Temple and Schur bounds for Mn₅ as a cubane with a dangling site

Sites 1, 2, 3, 5 are Mn⁴⁺ (s = 3/2); site 4 is Mn³⁺ (s = 2). H = Σ J Sᵢ·Sⱼ over 7 bonds (model values, cm⁻¹):
J = 60 on 1–4, 2–4, 3–4
J = 30 on 4–5
J = 22 on 2–3
J = 20 on 1–2, 1–3
Bound E(S), the lowest energy of total spin S, and find the ground state's spin.

Bounds are rounded outwards (lower ones down, upper ones up), and the squared elements w and the terms of Schur's sum are rounded up. Errors and differences come from the printed numbers.

With S(…) summing spins, H is H₀ = 22 S₂·S₃ + 20 S₁·S(2,3) + 60 S(1,2,3,5)·S₄ plus V = −30 S₄·S₅. If S(2,3), S(1,2,3) and S(1,2,3,5) have spins a, b and c, H₀ has Kambe's levels ε = a(a+1) + 10 b(b+1) − 30 c(c+1) + 30 S(S+1) − 300. Also −30 S₄·S₅ ≥ −30×2×(3/2) = −90.

By Weyl, a sector's nth level is at least its nth ε − 90; ρ is this bound for n = 2. Its first Kambe state has ⟨H⟩ = η ≥ E, where each bond of V adds J × projection factors × the dot product of the groups it joins. V's squared elements w to other states follow from 6j symbols, and only nonzero ones are listed. Temple gives E ≥ η − Σw/(ρ − η) if η < ρ. The Schur complement gives E ≥ L if L < ρ and Σ w/(ε − 90 − L) ≤ η − L.

S = 4, 31 multiplets: (a, b, c) = (3, 9/2, 6) at ε = −700.5, (2, 7/2, 5) at −436.5, (3, 7/2, 5) at −430.5, (3, 9/2, 5) at −340.5, …
  η = −700.5 − 30×(1/4)×(−14) = −595.5, and ρ = −526.5.
  To (3, 9/2, 5) at −340.5: w = 30²×39/22 < 1596
  Temple: E ≥ −595.5 − 1596/69 ≥ −618.64.
  Schur: L = −604.67 works, as 1596/174.17 ≤ 9.164 ≤ 9.17.

S = 3, 39 multiplets: (a, b, c) = (2, 7/2, 5) at ε = −676.5, (3, 7/2, 5) at −670.5, (3, 9/2, 5) at −580.5, (1, 5/2, 4) at −450.5, …
  η = −676.5 − 30×(3/10)×(−12) = −568.5, and ρ = −760.5.
  To (2, 7/2, 4) at −376.5: w = 30²×77/50 = 1386
  Temple fails, as η ≥ ρ.
  Schur: L = −760.51 works, as 1386/294.01 ≤ 4.715 ≤ 192.01. Only L < ρ stops L from rising, although V doesn't couple the first state to the second.

S = 2, 40 multiplets: (a, b, c) = (1, 5/2, 4) at ε = −630.5, (2, 5/2, 4) at −626.5, (3, 5/2, 4) at −620.5, (2, 7/2, 4) at −556.5, …
  η = −630.5 − 30×(3/8)×(−10) = −518, and ρ = −716.5.
  To (1, 5/2, 3) at −390.5: w = 30²×135/112 < 1085
  Temple fails, as η ≥ ρ.
  Schur: L = −716.51 works, as 1085/236.01 ≤ 4.598 ≤ 198.51. Only L < ρ stops L from rising, although V doesn't couple the first state to the second.

S = 1, 30 multiplets: (a, b, c) = (0, 3/2, 3) at ε = −562.5, (1, 3/2, 3) at −560.5, (2, 3/2, 3) at −556.5, (3, 3/2, 3) at −550.5, …
  η = −562.5 − 30×(1/2)×(−8) = −442.5, and ρ = −650.5.
  To (0, 3/2, 2) at −382.5: w = 30²×7/10 = 630
  Temple fails, as η ≥ ρ.
  Schur: L = −650.51 works, as 630/178.01 ≤ 3.54 ≤ 208.01. Only L < ρ stops L from rising, although V doesn't couple the first state to the second.

Diagonalization certifies −601.0291 ≤ E(4) ≤ −601.0290. Errors from that upper end, relative to η − E ≈ −595.5 + 601.029 = 5.529, with Schur and Ritz keeping the lowest Kambe states exactly:
  Weyl: ≥ −790.5 (3427%)
  Temple: ≥ −618.64 (319%)
  1 to 3 states: ≥ −604.67 (66%), ≤ −595.5 (100%)
  5 to 9 states: ≥ −601.056 (0.49%), ≤ −600.88 (2.7%)
  16 states: ≥ −601.0293 (<0.01%), ≤ −601.0273 (0.031%)

For other spins Weyl gives E(0) ≥ −560.5 from (1, 1/2, 2), E(5) ≥ −490.5 from (3, 9/2, 6), E(6) ≥ −130.5 from (3, 9/2, 6), and no less for the rest. That leaves S = 1, 2, 3 and 4 open. With every sector diagonalized, E(4) ≤ −601.029 and any other spin has E ≥ −574.509, so 4 is lowest, by at least 26.52 cm⁻¹.